Ground-state bootstrap of an anharmonic well in a magnetic field

A spinless particle of unit mass and charge moves in ℝ², with ħ = 1, in a uniform field B = 0.5 across the plane. H = ½(p − A)² + V, with A = ½B(−y, x) and
  V = 0.5x² + x⁴ + y² + 0.1y⁴ + 0.1x − 0.25x²y² − 0.5x³.
Bound the ground energy E₀ on both sides.

Bounds, including those on V and trial energies, are rounded outwards (lower ones down, upper ones up). Widths and growth factors come from the printed numbers, and keep two significant digits.

Expanded,
  H = 0.5p_x² + 0.5p_y² − 0.25xp_y + 0.25yp_x + x⁴ − 0.25x²y² + 0.1y⁴ − 0.5x³ + 0.53125x² + 1.03125y² + 0.1x.
Means are averaged over the symmetry y → −y with complex conjugation. The equations of motion are
  i[H, x] = p_x + 0.25y
  i[H, y] = p_y − 0.25x
  i[H, p_x] = 0.25p_y − 4x³ + 0.5xy² + 1.5x² − 1.0625x − 0.1
  i[H, p_y] = −0.25p_x + 0.5x²y − 0.4y³ − 2.0625y
and stationarity gives
  O = y: ⟨p_y⟩ − 0.25⟨x⟩ = 0
  O = p_x: (20⟨p_y⟩ − 320⟨x³⟩ + 40⟨xy²⟩ + 120⟨x²⟩ − 85⟨x⟩ − 8)/80 = 0
  O = xy: ⟨xp_y⟩ + ⟨yp_x⟩ − 0.25⟨x²⟩ + 0.25⟨y²⟩ = 0
  O = xp_x: (80⟨p_x²⟩ + 20⟨xp_y⟩ + 20⟨yp_x⟩ − 320⟨x⁴⟩ + 40⟨x²y²⟩ + 120⟨x³⟩ − 85⟨x²⟩ − 8⟨x⟩)/80 = 0
  O = yp_y: (80⟨p_y²⟩ − 20⟨xp_y⟩ − 20⟨yp_x⟩ + 40⟨x²y²⟩ − 32⟨y⁴⟩ − 165⟨y²⟩)/80 = 0
No operator lowers the ground energy, so ⟨O†[H, O]⟩ ≥ 0:
  O = x − iy: −⟨xp_y⟩ + ⟨yp_x⟩ + 0.25⟨x²⟩ + 0.25⟨y²⟩ + 1 ≥ 0
  O = p_x + ip_y: (−20⟨p_x²⟩ − 20⟨p_y²⟩ + 320⟨x³p_y⟩ + 40⟨x²yp_x⟩ − 40⟨xy²p_y⟩ − 32⟨y³p_x⟩ − 120⟨x²p_y⟩ + 85⟨xp_y⟩ − 165⟨yp_x⟩ + 8⟨p_y⟩ + 460⟨x²⟩ + 28⟨y²⟩ − 120⟨x⟩ + 125)/80 ≥ 0
  O = p_x − ip_y: (20⟨p_x²⟩ + 20⟨p_y²⟩ − 320⟨x³p_y⟩ − 40⟨x²yp_x⟩ + 40⟨xy²p_y⟩ + 32⟨y³p_x⟩ + 120⟨x²p_y⟩ − 85⟨xp_y⟩ + 165⟨yp_x⟩ − 8⟨p_y⟩ + 460⟨x²⟩ + 28⟨y²⟩ − 120⟨x⟩ + 125)/80 ≥ 0
  O = p_x − ix: (−160⟨p_x²⟩ + 40⟨xp_y⟩ − 40⟨yp_x⟩ − 640⟨x⁴⟩ + 80⟨x²y²⟩ + 240⟨x³⟩ + 790⟨x²⟩ − 40⟨y²⟩ − 256⟨x⟩ + 165)/160 ≥ 0
  O = p_y − iy: (−160⟨p_y²⟩ + 40⟨xp_y⟩ − 40⟨yp_x⟩ + 80⟨x²y²⟩ − 64⟨y⁴⟩ − 40⟨x²⟩ − 234⟨y²⟩ + 245)/160 ≥ 0
Products of x and p are Weyl-ordered.

The lowest Landau level and V ≥ −0.005, which a sum of squares proves, give E₀ ≥ 0.245. With mixed moments, H equals 1.33 + v†Gv, where the positive pivots of G's Gaussian elimination show that it is a sum of squares:
  v = (p_y, ip_x, y², x², iy, x, 1), G = [0.5, −0.09, 0, 0, −0.71, −0.125, 0; −0.09, 0.5, −0.015, −0.05, 0.125, 0.73, −0.037; 0, −0.015, 0.1, −0.125, 0, 0, 0.009; 0, −0.05, −0.125, 1, 0, −0.25, −0.29; −0.71, 0.125, 0, 0, 1.01325, 0.18, 0; −0.125, 0.73, 0, −0.25, 0.18, 1.11125, 0; 0, −0.037, 0.009, −0.29, 0, 0, 0.11], pivots ≈ 0.50, 0.48, 0.10, 0.83, 0.0050, 0.0054, 0.0091
So E₀ ≥ 1.33.

By themselves, squares O†O with O above weight 2 add nothing, since their leading terms can't cancel. They count in the rows that impose both ⟨O†O⟩ ≥ 0 and ⟨O†[H, O]⟩ ≥ 0. The weights are 1 for x and y and 2 for each momentum. The table has the least and greatest ⟨H⟩ that the constraints allow, for all O up to a weight, from exactly checked semidefinite duals. The width between them is relative to E₀ − min V ≈ 1.53.

constraints | free moments | lower | upper | width | seconds
squares only | 16 | 1.34 | none | — | 0.02
both, weight 2 | 13 | 1.34 | 1.85 | 0.33 | 0.04
both, weight 3 | 27 | 1.5285 | 1.547 | 0.012 | 0.1
both, weight 4 | 43 | 1.5299143 | 1.53010 | 1.2×10⁻⁴ | 0.5
both, weight 5 | 70 | 1.52991961 | 1.52991978 | 1.1×10⁻⁷ | 3

A trial state with 46 oscillator states a mode gives E₀ ≤ 1.52991963. With constraints left out at weight 3, each bound's distance from the opposite end of the best interval, [1.52991961, 1.52991963], grows by the factor in brackets:

restriction | lower | upper
momenta appear in no product | 1.5259 (×2.8) | 1.85 (×19)
no O above weight 2 mixes variables | 1.517 (×9.1) | 1.551 (×1.2)
⟨O†[H, O]⟩ ≥ 0 only to weight 2, stationarity kept | 1.34 (×130) | 1.85 (×19)
⟨O†O⟩ only to weight 2 | 1.35 (×130) | 1.85 (×19)

With ⟨H⟩ at most the trial state's energy, the constraints bound other means, beside uncertified values.

mean of | certified at weight 3 | an optimum with squares only
L = xp_y − yp_x | [0.0029, 0.0045] | 0.0019
x² + y² | [0.5981, 0.6020] | 0.70
x | [0.064, 0.076] | 0.086
x² − y² | [−0.0617, −0.0578] | 0.0012
(x² + y²)² | [0.700, 0.714] | 0.51

The trial states (x + iy)ᵐ exp(−(x² + y²)/4v) have energies
  m = 0: 0.25/v + 1.5625v + 3.05v² ≤ 1.570 at v = 0.28
  m = 1: 0.5/v − 0.25 + 3.125v + 9.15v² ≤ 3.104 at v = 0.25
At B = 0, weight 3 and a trial state put the ground energy in [1.5100, 1.5116], so the diamagnetic shift is in [0.01831, 0.01992]. In other fields, at weight 3:

B | E₀ | ⟨xp_y − yp_x⟩
0.25 | [1.514, 1.534] | [0.0007, 0.0042]
0.75 | [1.551, 1.569] | [0.0044, 0.0099]
1 | [1.582, 1.600] | [0.0059, 0.0124]